Local energies of the spin-½ XYZ chain

Each site n ∈ ℤ has a spin Sₙ of length ½ (ħ = 1), and

H = Σₙ [SˣₙSˣₙ₊₁ + 0.5 SʸₙSʸₙ₊₁ + 0.2 SᶻₙSᶻₙ₊₁].

Bound the ground-state energy per site, e, by Barta's inequality with Jastrow functions.

Bounds are rounded outwards (lower ones down, upper ones and ⟨H⟩ up). Gaps come from the printed bounds.

Turning S₁, S₃, … by π about z leaves no positive off-diagonal element. The ground state is then nonnegative, so for any ψ > 0, e is an average of the local energy Hψ/ψ per site over configurations, and at least its minimum.

For ψ = 1 the local energy is −0.075 on the repeated pattern ↑, −0.425 on ↑↓, −37/120 on ↑↑↓ and −0.25 on ↑↑↑↓, and a search of all patterns finds nothing lower than −0.425.

For ψ = Πₙ u^(2 SᶻₙSᶻₙ₊₁), lowering Sᶻₙ and lowering Sᶻₙ₊₁ multiplies ψ by u^(−2Sᶻₙ₋₁ − 2Sᶻₙ₊₂); lowering Sᶻₙ and raising Sᶻₙ₊₁, by u^(−2Sᶻₙ₋₁ + 2Sᶻₙ₊₂) (with the values before the move).

pattern | local energy | at u = 5/6
↑ | 0.05 − 0.125u⁻² | −0.1300
↑↓ | −0.05 − 0.375u² | −0.3104
↑↑↓ | −4/15 − (1/24)u² | −0.2956
↑↑↑↓ | −0.25 | −0.2500
↑↑↓↓ | −0.1875u⁻² − 0.0625u² | −0.313403

Each piece of the local energy depends on at most four consecutive spins, so a configuration is a path through overlapping words, and the lowest is a cycle. The table shows a few, including the lowest from a search of them all, the pattern ↑↑↓↓, so e ≥ −0.3135.

For ψ = Πₙ u^(2 SᶻₙSᶻₙ₊₁) v^(2 SᶻₙSᶻₙ₊₂), lowering Sᶻₙ and lowering Sᶻₙ₊₁ multiplies ψ by u^(−2Sᶻₙ₋₁ − 2Sᶻₙ₊₂) v^(−2Sᶻₙ₋₂ − 2Sᶻₙ₋₁ − 2Sᶻₙ₊₂ − 2Sᶻₙ₊₃); lowering Sᶻₙ and raising Sᶻₙ₊₁, by u^(−2Sᶻₙ₋₁ + 2Sᶻₙ₊₂) v^(−2Sᶻₙ₋₂ + 2Sᶻₙ₋₁ − 2Sᶻₙ₊₂ + 2Sᶻₙ₊₃).

pattern | local energy | at u = 5/7, v = 14/15
↑ | 0.05 − 0.125u⁻²v⁻⁴ | −0.2729
↑↓ | −0.05 − 0.375u²v⁻⁴ | −0.3021
↑↑↓ | −1/60 − 0.25v² − (1/24)u² | −0.2557
↑↑↑↓ | −0.25 | −0.2500
↑↑↓↓ | −0.1875u⁻²v⁴ − 0.0625u²v⁴ | −0.3031
↑↑↑↓↓↓ | 1/60 − 0.125u⁻² − (1/12)v² | −0.3009

With words of six spins, the search finds no cycle below the pattern ↑↑↓↓, so e ≥ −0.3031.

A matrix-product state of bond dimension 32 gives e ≤ −0.2800. Each row below optimizes one factor for every product of z components of its type and of even degree. The factors printed above were simplified, so a row of the same type can do better. A gap is the distance to −0.2800 as a fraction of |e| ≈ 0.2800.

products | factors | e ≥ | gap | some lowest patterns | ⟨H⟩ in ψ | time
pairs, distance ≤ 1 | 1 | −0.313 | 12% | ↑↓, ↑↑↓↓ | −0.2724 | 0.01 s
pairs, distance ≤ 2 | 2 | −0.303 | 8.2% | ↑↓, ↑↑↓↓, ↑↑↑↓↓↓ | −0.27889 | 0.01 s
pairs, distance ≤ 3 | 3 | −0.293 | 4.6% | ↑, ↑↓, ↑↑↓↓ | −0.2788 | 0.01 s
pairs, distance ≤ 4 | 4 | −0.291 | 3.9% | ↑, ↑↓, ↑↑↓↓ | −0.27905 | 0.02 s
pairs, distance ≤ 5 | 5 | −0.291 | 3.9% | ↑, ↑↓, ↑↑↓↓ | −0.2789 | 0.04 s
pairs, distance ≤ 6 | 6 | −0.2897 | 3.5% | ↑↓, ↑↑↓↓, ↑↑↓↑↓↓ | not computed | 0.1 s
degree ≤ 4, distance ≤ 5 | 15 | −0.2845 | 1.6% | ↑↓, ↑↑↓↓, ↑↑↑↑↓ | −0.27985 | 0.1 s
degree ≤ 4, distance ≤ 6 | 26 | −0.2836 | 1.3% | ↑↓, ↑↑↓↓, ↑↑↓↑↓↓ | not computed | 0.5 s

So local energies and that state give −0.2836 ≤ e ≤ −0.2800. The lower bound comes from the optimized factors of the row “degree ≤ 4, distance ≤ 6”, by a separate certificate that is not printed. For comparison, locally translation-invariant density matrices on seven spins give e ≥ −0.2829 (0.3 s), a gap of 0.0029, which is 1.2 times narrower than the 0.0036 of local energies. Altogether, with those density matrices, −0.2829 ≤ e ≤ −0.2800.